Boundary terms in a cluster bound for the spinless model with two repulsions on the diamond chain at n = 1/2

Spinless fermions move on an infinite one-dimensional lattice with sites A, B and C in each cell. Each cell's bonds, with the far end's cell offset in brackets, are of three types:
  α: A–B, A–C, B–A(1), C–A(1), with t = 1, V = 4
  β (farther pairs): B–C, with t = 0, V = 1
  γ (farther pairs): A–A(1), with t = 0, V = 1
Coordination numbers are 6 for A, and 3 for B and C.

  H = Σ_bonds [−t T_ij + V q_i q_j],

with T_ij = c†_i c_j + h.c. and q_i = n_i − ½. There are n = 1/2 fermions per site, or 3/2 per cell, and e is the ground-state energy per site.

Take the cluster A0 B0 C0 A1 B1 C1 A2 B2 C2, with sites numbered 1 to 9 in that order. Sites are named by position, so B1 is site B of cell 1. Which equalities between the means of equivalent operators raise its lower bound on e most, starting from equal weights?

Bounds are rounded outwards (lower ones down, upper ones up). Gaps and percentages come from the printed numbers.

Averaging a ground state over the lattice's symmetries keeps its energy and gives equivalent terms equal means. The equivalent sites are B ~ C. So if a cluster operator h has the same total coefficient, for each type of term, as one cell of H, then 3e = ⟨h⟩, which is at least the lowest level λ of h over all sectors of particle number. Particle–hole symmetry makes a chemical potential unnecessary. A cluster's means refer to the lowest state of h, or to a mixture if there are several. The cluster has the bonds α 12 13 24 34 45 46 57 67 78 79, β 23 56 89, γ 14 47. Equal weights give
  h = −0.4(T_12 + T_13 + T_24 + T_34 + T_45 + T_46 + T_57 + T_67 + T_78 + T_79) + 1.6(q_1 q_2 + q_1 q_3 + q_2 q_4 + q_3 q_4 + q_4 q_5 + q_4 q_6 + q_5 q_7 + q_6 q_7 + q_7 q_8 + q_7 q_9) + (1/3)(q_2 q_3 + q_5 q_6 + q_8 q_9) + 0.5(q_1 q_4 + q_4 q_7),
and e ≥ −1.397261. The largest sector has 126 states. Some of the means that should agree are (uncertified)
  T_12 0.467, T_24 0.220, T_45 0.283, T_57 0.225, T_78 0.335;
  q_1 q_2 −0.210, q_2 q_4 −0.192, q_4 q_5 −0.217, q_5 q_7 −0.203, q_7 q_8 −0.220;
  q_2 q_3 0.170, q_5 q_6 0.213, q_8 q_9 0.219;
  q_1 q_4 0.157, q_4 q_7 0.175.

Upper bounds come from trial states. Uncorrelated sites, filled at random, have energy 0. A Hartree–Fock state in a quadrupled cell (densities that differ by up to 0.81 on equivalent sites) gives e ≤ −1.009367. A matrix-product state of bond dimension 16 gives e ≤ −1.027069. Large domains of trial states with densities 1/3 and 2/3 give e ≤ −1.352137. A gap is the distance from a lower bound to −1.352137, relative to the energy 1.352137 gained over the uncorrelated sites.

If operators F and G are equivalent in the lattice, a multiple of F − G may be added to h, and the best one forces ⟨F⟩ = ⟨G⟩. Below, operators are averaged over the permutations generated by (8 9), (5 6) and (2 3). For the five types of operator whose means disagree most, among simple ones on up to three orbitals, imposing just the most violated relation gives
  T_12 − T_24, with mean 0.247: e ≥ −1.384739;
  q_4 T_23 − q_1 T_23, with mean 0.091: e ≥ −1.386542;
  q_8 q_9 − q_2 q_3, with mean 0.049: e ≥ −1.388466;
  q_2 T_89 − q_8 T_23, with mean 0.049: e ≥ −1.388459;
  q_5 T_89 − q_5 T_23, with mean 0.043: e ≥ −1.389040.
Each step below makes such trials and keeps the best, reoptimizing all coefficients. An arrow is a translation, and ~ another symmetry.
step | F | G | their sites | ⟨F⟩, ⟨G⟩ before | both after | lower bound | its rise as a share of the starting gap
1 | T_12 | T_24 | A0 B0 ~ B0 A1 | 0.467, 0.220 | 0.319 | −1.384739 | 28%
2 | q_1 T_23 | q_7 T_89 | A0 B0 C0 → A2 B2 C2 | 0.001, −0.030 | 0.00006 | −1.373259 | 25%
3 | q_5 T_14 | q_2 T_47 | B1 A0 A1 ~ B0 A1 A2 | 0.054, 0.027 | 0.040 | −1.369665 | 8.0%
4 | q_4 q_5 | q_1 q_2 | A1 B1 → A0 B0 | −0.207, −0.227 | −0.212 | −1.355576 | 31%
5 | T_24 | T_57 | B0 A1 → B1 A2 | 0.273, 0.237 | 0.265 | −1.354685 | 2.0%
6 | q_8 q_9 | q_2 q_3 | B2 C2 → B0 C0 | 0.225, 0.200 | 0.211 | −1.353998 | 1.5%
7 | T_78 | T_45 | A2 B2 → A1 B1 | 0.268, 0.245 | 0.258 | −1.353563 | 1.0%
8 | T_27 | T_15 | B0 A2 ~ A0 B1 | −0.032, −0.063 | −0.042 | −1.353282 | 0.6%
9 | T_48 | T_15 | A1 B2 → A0 B1 | −0.033, −0.042 | −0.039 | −1.353244 | 0.1%

At step 4 the largest mismatch, 0.054 between T_48 and T_15, would have gained 0.000749, against 0.014089 for the one kept. Steps 2, 3, 8 and 9 bring in operators that h did not contain. Rounded to three decimals, the final certificate adds to h
  0.592(T_12 − T_24) + 0.79(q_1 T_23 − q_7 T_89) + 0.425(q_5 T_14 − q_2 T_47) + 2.629(q_4 q_5 − q_1 q_2) + 0.173(T_24 − T_57) + 0.565(q_8 q_9 − q_2 q_3) + 0.143(T_78 − T_45) + 0.036(T_27 − T_15) + 0.025(T_48 − T_15).
With 0, 1, 2, … fermions the lowest levels are about 4.50, −0.86, −4.031, −4.060, −4.060, −4.060, −4.060, −4.031, −0.86, 4.50. The proved minimum gives e ≥ −4.059732/3 = −1.353244.

Optimizing the weights of H's terms imposes 11 relations and gives −1.353605. Whole families add to that:
family | more relations | lower bound | share of that gap closed
+ q_k T_ij | 36 | −1.353120 | 33%
+ q_i q_j | 4 | −1.353245 | 25%
+ T_ij | 2 | −1.353540 | 4.4%
+ the families on up to two orbitals together | 6 | −1.353178 | 29%
+ the families on up to three orbitals together | 42 | −1.353120 | 33%
The single families' largest mismatches at the optimized weights are q_2 T_89 −0.006 against q_8 T_23 −0.035; q_4 q_8 −0.196 against q_1 q_5 −0.198; T_48 −0.028 against T_27 −0.038.
The last row took 0.6 s from a warm start, and the nine chosen relations reach 99.7% of its gain over their starting point.

Result: −1.353120 ≤ e ≤ −1.352137, a gap of 0.073%. The lower bound comes from adding the family q_k T_ij, by a separate certificate that is not shown. The best single-domain mean-field energy found, −1.009367, is too high by 0.342770 to 0.343753.